Building a superpotential for the Hulthén potential, one function at a time

In the continuum in three dimensions, H = −½∇² + V(r) in atomic units, with V(r) = −0.01/(e^(0.01r) − 1). Bound the lowest level E with ℓ = 1 and with ℓ = 2 by factorizing H. Errors are relative to the binding energy.

Bounds are rounded outwards (lower ones down, upper ones up). Errors come from the printed numbers, unless stated otherwise; those marked "under" are worst cases, rounded up.

For ℓ = 1 and any φ(r), let A = d/dr − 2/r + φ. On reduced radial functions H = ½A†A + L, where L = V + ½(φ′ + 4φ/r − φ²), so E ≥ inf L (Barta), as A†A ≥ 0. If the solution of Au = 0 has a finite norm and energy, it gives the upper bound ⟨L⟩. Maximizing inf L is a convex problem. Of 27 candidate terms, each step adds the one that does best and can be rounded and proved in interval arithmetic, with near ties going to the shorter formula. A few of the others, picked by rank, are compared with it, using unrounded and uncertified optima. The tables give each step's bounds, L at a few radii, and the time to round and prove the lower bound. Errors are measured from the middle of the node count's interval.

1. Alone, a constant leaves an error of 4.1%. Using 1/(20 + r) instead would make it 2.1 times as large, and using e^(−0.05r) instead would make it 2.5 times as large. With φ = 0.5, L = 1/r − 0.125 − 0.01/(e^(0.01r) − 1) ≥ −0.125, tightest at r = ∞. Here u = r² exp(−0.5r).
2. Adding 1/(20 + r) removes 96% of the error. That gain would be 99% as large with e^(−0.05r), 78% with 1/r and under 1% with r e^(−r). With φ = 0.4903 + 0.23/(20 + r), L = 0.9806/r − 0.120197045 − 0.01/(e^(0.01r) − 1) + 0.46/(r(20 + r)) − 0.112769/(20 + r) − 0.14145/(20 + r)² ≥ −0.12024, tightest at r ≈ 3.8. Here u = r² (20 + r)^(−0.23) exp(−0.4903r).
3. Adding r/(400 + r²) removes 97% of the error. That gain would be 99.8% as large with r e^(−0.0025r²), 67% with r/√(25 + r²) and under 1% with 1/r. With φ = 0.4899 + 0.2064/(20 + r) + 0.1505r/(400 + r²), L = 0.9798/r − 0.120001005 − 0.01/(e^(0.01r) − 1) + 0.4128/(r(20 + r)) − 0.10111536/(20 + r) + 0.37625/(400 + r²) − 0.07372995r/(400 + r²) − 0.12450048/(20 + r)² − 0.0310632r/((20 + r)(400 + r²)) − 0.161825125r²/(400 + r²)² ≥ −0.120048, tightest at r ≈ 3.1 and 8.6.
4. Adding r/(1 + r²) removes 69% of the error. That gain would be 99.6% as large with e^(−0.5r). With φ = 0.4899 + 4/(19(20 + r)) + 0.14365r/(400 + r²) − 0.00052r/(1 + r²), φ′ = −4/(19(20 + r)²) − 0.14365(20 + r)(r − 20)/(400 + r²)² + 0.00052(1 + r)(r − 1)/(1 + r²)² and L ≥ −0.1200436, tightest at r ≈ 1.4, 3.2 and 7.1.

A validated node count gives −0.120041669 < E < −0.120041667.
step | lower | error | upper | error | L(1) | L(2.8) | L(4.7) | L(7.3) | L(10) | time
1 | −0.125 | 4.1% | −0.1200416637 | under 5×10⁻⁶% | −0.1200 | −0.1200 | −0.1200 | −0.1201 | −0.1201 | 10 ms
2 | −0.12024 | 0.17% | −0.12004132 | 0.00029% | −0.11839 | −0.12016 | −0.12020 | −0.11993 | −0.11960 | 50 ms
3 | −0.120048 | 0.0053% | −0.1200416672 | under 2×10⁻⁶% | −0.119900 | −0.1200475 | −0.1200436 | −0.1200461 | −0.1200447 | 0.1 s
4 | −0.1200436 | 0.0016% | −0.1200416671 | under 2×10⁻⁶% | −0.1200339 | −0.1200433 | −0.1200429 | −0.1200435 | −0.1200333 | 0.2 s

Refitting without one term multiplies the final unrounded error by 58 (a constant), 2700 (1/(20 + r)), 51 (r/(400 + r²)) and 3.3 (r/(1 + r²)). At step 4 the dual optimum (uncertified), the lowest-energy distribution that these terms can't rule out, puts probabilities 0.050, 0.477 and 0.473 at r ≈ 1.37, 3.25 and 7.09. Its ⟨r⟩ ≈ 4.97 and ⟨V⟩ ≈ −0.245 compare with the true 5.00 and −0.245.

For ℓ = 2, L = V + ½(φ′ + 6φ/r − φ²).

1. Alone, 1/(50 + r) leaves an error of 5.8%. Using e^(−0.02r) instead would make it 1.2 times as large, and using a constant instead would make it 1.7 times as large. With φ = 20/(50 + r), L = −0.01/(e^(0.01r) − 1) + 60/(r(50 + r)) − 210/(50 + r)² ≥ −0.0536, tightest at r ≈ 9.2. Here u = r³ (50 + r)⁻²⁰.
2. Adding r e^(−0.0004r²) removes 98% of the error. That gain would be 99.8% as large with r/(2500 + r²). With φ = 16.97/(50 + r) + 0.00525r e^(−0.0004r²), L = −0.01/(e^(0.01r) − 1) + 0.018375e^(−0.0004r²) − 0.0000021r²e^(−0.0004r²) − 0.00001378125r²e^(−0.0008r²) + 50.91/(r(50 + r)) − 0.0890925r e^(−0.0004r²)/(50 + r) − 152.47545/(50 + r)² ≥ −0.050714, tightest at r ≈ 7.3. Here u = r³ (50 + r)^(−16.97) exp(6.5625e^(−0.0004r²)).
3. Adding a constant removes 94% of the error. That gain would be 85% as large with r e^(−0.5r). With φ = 0.77/(50 + r) + 0.00021r e^(−0.0004r²) + 0.318246, φ′ = −0.77/(50 + r)² + 0.000000168(1250 − r²)e^(−0.0004r²) and L ≥ −0.050647, tightest at r ≈ 7.7 and 19.

A validated node count gives −0.0506430714 < E < −0.0506430713.
step | lower | error | upper | error | L(3) | L(6.5) | L(10) | L(15) | L(20) | time
1 | −0.0536 | 5.8% | −0.05035 | 0.58% | −0.0258 | −0.0513 | −0.0534 | −0.0500 | −0.0452 | 20 ms
2 | −0.050714 | 0.14% | −0.05064276 | 0.00061% | −0.04931 | −0.050701 | −0.050674 | −0.050684 | −0.050672 | 50 ms
3 | −0.050647 | 0.0078% | −0.05064307060 | 1.5×10⁻⁶% | −0.0505679 | −0.0506456 | −0.0506452 | −0.0506447 | −0.0506468 | 90 ms

At step 2 the dual optimum (uncertified), the lowest-energy distribution that these terms can't rule out, puts probabilities 0.69 and 0.31 at r ≈ 7.37 and 17.7. Its ⟨r⟩ ≈ 10.6 and ⟨V⟩ ≈ −0.106 compare with the true 10.5 and −0.106.

These factorizations alone put the excitation energy between 0.0693946 and 0.0694006.